A donor off centre in a square quantum well in a magnetic field

An electron between hard walls at z = 0 and 1 has H = ½(p + A)² − 1/r, with r measured from z = 0.25 on the axis, and A = 2.5(−y, x), in effective atomic units. In the continuum, enclose E, the lowest level with L_z = −1, measured from ½π² + 2.5.

Bounds are rounded outwards (lower ones down, upper ones up), with the costs Δ rounded down, and θ and the lowest K up. Percentages come from the printed bounds, and the one after “at most” is rounded up.

With ρ the distance in the plane, 1/r ≤ 1/ρ, and dropping the diamagnetic term gives the two-dimensional level n = 3/2, E ≥ −2/9 − 5, the last term being B(L_z − 1)/2.

Subband n is sin(nπz). The next six subbands, 2, 3, 4, 5, 6 and 7, cost 3, 8, 15, 24, 35 and 48 times ½π² more than the lowest, or at least Δ = 14.8, 39.4, 74, 118, 172 and 236. Hydrogen's ground state and the diamagnetic inequality give ⟨1/r⟩ ≤ √(2⟨K⟩) for the whole kinetic energy K. The ratio of that bound to K's excess over the threshold falls as K grows. So in the higher subbands it is greatest at their lowest K, about 22.3, where it's √44.6/14.8 ≤ θ = 0.46. So 0.54Δ is left after the attraction. Let V(ρ) be the elements of 1/r from the lowest subband, with V₁ the diagonal one. Keeping that subband alone, the planar well of depth V₁ bounds E from above. Completing a square with each higher subband's remaining cost gives the deeper well W = V₁ + ΣV²/(0.54Δ), which bounds it from below. The table shows three of the V. Its W sums five, unrounded, and charges the rest of the variance to the sixth Δ.
ρ | 1/ρ | V₁ | V to 2 | V to 3 | V to 4 | variance of 1/r | W | 3.13/ρ − 4.67 + 3.125ρ²
0.04 | 25.0 | 6.39 | 4.5 | 1.7 | −0.65 | 33 | 9.22 | 73.6
0.06 | 16.7 | 5.59 | 3.5 | 1.1 | −0.57 | 17 | 7.22 | 47.5
0.1 | 10.0 | 4.58 | 2.3 | 0.45 | −0.42 | 6.3 | 5.27 | 26.7
0.2 | 5.00 | 3.26 | 1.0 | 0.0012 | −0.18 | 1.2 | 3.39 | 11.1
0.3 | 3.33 | 2.54 | 0.56 | −0.066 | −0.074 | 0.32 | 2.58 | 6.04
0.5 | 2.00 | 1.75 | 0.21 | −0.052 | −0.013 | 0.045 | 1.75 | 2.37
0.8 | 1.25 | 1.17 | 0.067 | −0.023 | 1.1e-4 | 0.0051 | 1.17 | 1.24
1 | 1.00 | 0.958 | 0.038 | −0.014 | 9.1e-4 | 0.0016 | 0.958 | 1.59
2 | 0.500 | 0.494 | 0.0054 | −0.0022 | 3.4e-4 | 3.4e-5 | 0.494 | 9.40
The last column is proved to exceed W, so E ≥ −5 + 4.67 − 3.13²/(2·1.5²) ≥ −2.51. The mean squared separation along z is 1·(7/48 − 0.5/π²) ≈ 0.0952, so far out V₁ ≈ 1/ρ − 0.0476/ρ³.

Fine staircases put V₁'s level between −1.29074 and −1.29017, so E ≤ −1.29017. All the V² add up to the variance of 1/r in the lowest subband, so W's sum can stop after a few terms, with the remainder charged to the next Δ:
terms | next Δ | lower | gap/binding | seconds
0 | 14.8 | −1.29775 | 0.59% | 0.6
1 | 39.4 | −1.29739 | 0.56% | 0.6
2 | 74 | −1.29732 | 0.55% | 0.5
3 | 118 | −1.29730 | 0.55% | 0.5
5 | 236 | −1.29730 | 0.55% | 0.5
So one subband misses at most 0.56% of the binding energy, which is taken at the upper bound. The staircases' own error is 8.0% of the last gap.

The one-subband state has ⟨ρ⟩ ≈ 0.793 and ⟨V₁⟩ ≈ 1.33, and ⟨V²⟩/Δ is 0.051/14.8 ≈ 0.0034 for 2, 0.0016/39.4 ≈ 4.1e-5 for 3, 9.9e-4/74 ≈ 1.3e-5 for 4, 0.0012/118 ≈ 1.0e-5 for 5 and 4.9e-4/172 ≈ 2.8e-6 for 6 (uncertified).

Moving the donor (at the centre only odd n couple):
its z | θ | lower | upper | gap/binding
0.5 | 0.25 | −1.38692 | −1.38531 | 0.12%
0.375 | 0.46 | −1.36373 | −1.35941 | 0.32%
0.25 | 0.46 | −1.29730 | −1.29017 | 0.55%
0.125 | 0.46 | −1.20368 | −1.19699 | 0.56%
0 | 0.46 | −1.10338 | −1.09839 | 0.45%
−0.25 | 0.46 | −0.92319 | −0.92046 | 0.30%